Lattice gas on the square-kagome lattice, with V₁, V₂, V₃, V₄ and ε_B

The infinite square-kagome lattice has sites (−1,−1), (1,−1), (−1,1), (1,1) of type A and (3,0), (0,3) of type B, repeated with periods (6,0) and (0,6), with metric R² = x² + y². Each site has an occupation n = 0 or 1, and H = Σ V nᵢnⱼ, counting each pair once, with couplings labelled by symmetry class. A particle also costs ε_B on type B.

class | R² | example | pairs per site
1 | 4 | (−1,1) to (1,1), A–A | 2/3
2 | 5 | (1,1) to (3,0), A–B | 4/3
3 | 8 | (−1,−1) to (1,1), A–A | 1/3
4 | 16 | (1,1) to (5,1), A–A | 2/3

Bound the least energy per site E₀ at each density θ from 0 to 1, for (V₁, V₂, V₃, V₄, ε_B) = (6, 2, 3, 2, 0), (3, 3, 3, −1, 3), (6, 4, 5, 6, 6) and (12, 9, 4, 4, 3).

With spatial averages θ = ⟨n⟩ and P = ⟨nᵢnⱼ⟩, the energy per site is E = (2/3)V₁P₁ + (4/3)V₂P₂ + (1/3)V₃P₃ + (2/3)V₄P₄ + (1/3)ε_B θ_B. An inequality that holds in every state of a small cluster can be averaged over all the cluster's symmetry images. That makes it a linear constraint on these moments in any configuration, periodic or not. Below, a, b, c, … are the values on a cluster's sites, in order, and brackets give the classes of their pairs. Coexisting domains of two structures attain the chord between their points (θ, E). Kanamori's method proves a chord to be E₀ by writing E minus the chord as a sum of nonnegative terms. Overall θ = (2θ_A + θ_B)/3.

For (6, 2, 3, 2, 0), E = 4P₁ + (8/3)P₂ + P₃ + (4/3)P₄. A search of periodic cells suggests these structures, with moments (θ_A, θ_B, P₁, P₂, P₃, P₄):
I: the empty lattice; (0, 0, 0, 0, 0, 0); θ = 0, E = 0
II: vacancies on type A and particles on type B; (0, 1, 0, 0, 0, 0); θ = 1/3, E = 0
III: particles only where x − y ≡ 3, 4 mod 6 (6-site cell); (1/4, 1, 0, 1/4, 0, 0); θ = 1/2, E = 2/3
IV: vacancies only where x − y ≡ 1, 2 mod 3 (6-site cell); (1/2, 1, 0, 1/2, 1/2, 0); θ = 2/3, E = 11/6
V: vacancies only where x − y ≡ 2 mod 3 (6-site cell); (3/4, 1, 1/2, 3/4, 1/2, 1/2); θ = 5/6, E = 31/6
VI: the full lattice; (1, 1, 1, 1, 1, 1); θ = 1, E = 9

Chord I–II is exact, as E = 4P₁ + (8/3)P₂ + P₃ + (4/3)P₄ ≥ 0.
On the triangle a (1,−1), b (3,0), c (1,1) [types ABA; ac in class 1; ab, bc in 2], the integer N = a+b+c has ⟨N⟩ = 2θ_A + θ_B and ⟨N²⟩ = 2θ_A + θ_B + 2P₁ + 4P₂, so (N−1)(N−2) ≥ 0 gives L₁ = 1 − 2θ_A − θ_B + P₁ + 2P₂ ≥ 0.
Chord II–III is exact, as E − (4θ − 4/3) = (4/3)L₁ + (8/3)P₁ + P₃ + (4/3)P₄ ≥ 0.
On the square a (−1,−1), b (1,−1), c (−1,1), d (1,1) [types AAAA; ab, ac, bd, cd in 1; ad, bc in 3], N = a+b+c+d has ⟨N⟩ = 4θ_A and ⟨N²⟩ = 4θ_A + 8P₁ + 4P₃, so (N−1)(N−2) ≥ 0 gives L₂ = 1 − 4θ_A + 4P₁ + 2P₃ ≥ 0.
Chord III–IV is exact, as E − (7θ − 17/6) = (4/3)L₁ + (1/2)L₂ + (1 − θ_B) + (2/3)P₁ + (4/3)P₄ ≥ 0.
On (1,1), (5,1) [types AA; in class 4], L₃ = ⟨(1−a)(1−b)⟩ = 1 − 2θ_A + P₄ ≥ 0.
On (−1,1), (1,1) [types AA; in class 1], L₄ = ⟨(1−a)(1−b)⟩ = 1 − 2θ_A + P₁ ≥ 0.
On (3,0), (1,1) [types BA; in class 2], L₅ = ⟨(1−a)(1−b)⟩ = 1 − θ_A − θ_B + P₂ ≥ 0.
On the sites of L₂, N = a+b+c+d has ⟨N⟩ = 4θ_A and ⟨N²⟩ = 4θ_A + 8P₁ + 4P₃, so (N−2)(N−3) ≥ 0 gives L₆ = 3 − 8θ_A + 4P₁ + 2P₃ ≥ 0.
Chord IV–V is exact, as E − (20θ − 23/2) = (4/3)L₃ + 2L₄ + (8/3)L₅ + (1/2)L₆ + 4(1 − θ_B) ≥ 0.
On (−1,−1), (1,1) [types AA; in class 3], L₇ = ⟨(1−a)(1−b)⟩ = 1 − 2θ_A + P₃ ≥ 0.
Chord V–VI is exact, as E − (23θ − 14) = (4/3)L₃ + 4L₄ + (8/3)L₅ + L₇ + 5(1 − θ_B) ≥ 0.

So at chemical potential μ the ground state has θ = 1/3 for 0 < μ < 4, θ = 1/2 for 4 < μ < 7, θ = 2/3 for 7 < μ < 20 and θ = 5/6 for 20 < μ < 23. A linear program at fixed θ also bounds E₀, starting from the range that the one-site moments leave each term alone (Fréchet's inequalities). The table gives its bound at the θ of II, III, IV and V as larger clusters are admitted, and the worst gap there, relative to the 13/6 by which IV beats a random arrangement with the same θ, which has E = 4.

θ | 1/3 | 1/2 | 2/3 | 5/6 | gap
each term alone (Fréchet) | 0 | 0 | 4/3 | 31/6 | 31%
plus L on ≤ 3 sites | 0 | 2/3 | 4/3 | 31/6 | 23%
plus L on ≤ 4 sites | 0 | 2/3 | 11/6 | 31/6 | 0

For (3, 3, 3, −1, 3), E = θ_B + 2P₁ + 4P₂ + P₃ − (2/3)P₄. The candidates are:
I: θ = 0, E = 0
VII: particles only at (1,1), (5,1), (1,5), (5,5), with periods (12,0), (0,12) (24-site cell); (1/4, 0, 0, 0, 0, 1/4); θ = 1/6, E = −1/6
VIII: particles only where x + y ≡ 0 mod 4 (12-site cell); (1/2, 0, 0, 0, 1/2, 1/2); θ = 1/3, E = 1/6
IX: particles only where y ≡ 1 mod 4 (12-site cell); (1/2, 1/4, 1/4, 0, 0, 1/2); θ = 5/12, E = 5/12
X: particles only at (1,−1), (5,−1), (−1,1), (1,1), (5,1), (7,1), (−1,5), (1,5), (5,5), (7,5), (1,7), (5,7), with periods (12,0), (0,12) (24-site cell); (3/4, 0, 1/2, 0, 1/2, 3/4); θ = 1/2, E = 1
XI: particles on type A and vacancies on type B; (1, 0, 1, 0, 1, 1); θ = 2/3, E = 7/3
VI: θ = 1, E = 22/3

On the sites of L₃, L₈ = ⟨b(1−a)⟩ = θ_A − P₄ ≥ 0.
Chord I–VII is exact, as E + θ = (2/3)L₈ + (4/3)θ_B + 2P₁ + 4P₂ + P₃ ≥ 0.
Chord VII–VIII is exact, as E − (2θ − 1/2) = (1/2)L₂ + (2/3)L₈ + (1/3)θ_B + 4P₂ ≥ 0.
Chord VIII–IX is exact, as E − (3θ − 5/6) = (1/3)L₂ + (1/6)L₆ + (2/3)L₈ + 4P₂ ≥ 0.
Chord IX–X is exact, as E − (7θ − 5/2) = (4/3)L₁ + (1/6)L₆ + (2/3)L₇ + (2/3)L₈ + (4/3)P₂ ≥ 0.
Chord X–XI is exact, as E − (8θ − 3) = (5/3)L₁ + (1/3)L₄ + L₇ + (2/3)L₈ + (2/3)P₂ ≥ 0.
Chord XI–VI is exact, as E − (15θ − 23/3) = 2L₄ + 4L₅ + L₇ + (2/3)(1 − P₄) ≥ 0.
So θ = 1/6 for −1 < μ < 2, θ = 1/3 for 2 < μ < 3, θ = 5/12 for 3 < μ < 7, θ = 1/2 for 7 < μ < 8 and θ = 2/3 for 8 < μ < 15.

For (6, 4, 5, 6, 6), E = 2θ_B + 4P₁ + (16/3)P₂ + (5/3)P₃ + 4P₄. The candidates are:
I: θ = 0, E = 0
XII: particles only where x − y ≡ 1 mod 3 (6-site cell); (1/4, 0, 0, 0, 0, 0); θ = 1/6, E = 0
XIII: particles only where x − y ≡ 1, 2 mod 3 (6-site cell); (1/2, 0, 0, 0, 1/2, 0); θ = 1/3, E = 5/6
IV: θ = 2/3, E = 11/2
V: θ = 5/6, E = 65/6
VI: θ = 1, E = 17

Chord I–XII is exact, as E = 2θ_B + 4P₁ + (16/3)P₂ + (5/3)P₃ + 4P₄ ≥ 0.
Chord XII–XIII is exact, as E − (5θ − 5/6) = (5/6)L₂ + (1/3)θ_B + (2/3)P₁ + (16/3)P₂ + 4P₄ ≥ 0.
On (3,0), (1,1), (5,1) [types BAA; ab, ac in 2; bc in 4], (a+b+c−1)(a+b+c−2) ≥ 0 gives L₉ = 1 − 2θ_A − θ_B + 2P₂ + P₄ ≥ 0.
Chord XIII–IV is exact, as E − (14θ − 23/6) = (2/3)L₁ + (2/3)L₂ + (1/6)L₆ + 2L₉ + 2P₄ ≥ 0.
Chord IV–V is exact, as E − (32θ − 95/6) = 4L₃ + (2/3)L₄ + (16/3)L₅ + (5/6)L₆ + (10/3)(1 − θ_B) ≥ 0.
Chord V–VI is exact, as E − (37θ − 20) = 4L₃ + 4L₄ + (16/3)L₅ + (5/3)L₇ + 5(1 − θ_B) ≥ 0.
So θ = 1/6 for 0 < μ < 5, θ = 1/3 for 5 < μ < 14, θ = 2/3 for 14 < μ < 32 and θ = 5/6 for 32 < μ < 37.

For (12, 9, 4, 4, 3), E = θ_B + 8P₁ + 12P₂ + (4/3)P₃ + (8/3)P₄. The candidates are:
I: θ = 0, E = 0
XII: θ = 1/6, E = 0
XIV: particles only where x + y ≡ 2, 4, 9 mod 12 (12-site cell); (1/4, 1/2, 0, 0, 0, 0); θ = 1/3, E = 1/2
III: θ = 1/2, E = 4
IV: θ = 2/3, E = 23/3
V: θ = 5/6, E = 16
VI: θ = 1, E = 25

Chord I–XII is exact, as E = θ_B + 8P₁ + 12P₂ + (4/3)P₃ + (8/3)P₄ ≥ 0.
Chord XII–XIV is exact, as E − (3θ − 1/2) = (1/2)L₂ + 6P₁ + 12P₂ + (1/3)P₃ + (8/3)P₄ ≥ 0.
Chord XIV–III is exact, as E − (21θ − 13/2) = 6L₁ + (1/2)L₂ + (1/3)P₃ + (8/3)P₄ ≥ 0.
Chord III–IV is exact, as E − (22θ − 7) = (16/3)L₁ + (2/3)L₂ + (2/3)L₅ + (1/3)L₉ + (7/3)P₄ ≥ 0.
Chord IV–V is exact, as E − (50θ − 77/3) = (8/3)L₃ + (16/3)L₄ + 12L₅ + (2/3)L₆ + (11/3)(1 − θ_B) ≥ 0.
Chord V–VI is exact, as E − (54θ − 29) = (8/3)L₃ + 8L₄ + 12L₅ + (4/3)L₇ + 5(1 − θ_B) ≥ 0.
So θ = 1/6 for 0 < μ < 3, θ = 1/3 for 3 < μ < 21, θ = 1/2 for 21 < μ < 22, θ = 2/3 for 22 < μ < 50 and θ = 5/6 for 50 < μ < 54.

The searches whose results were kept took 0.4 s.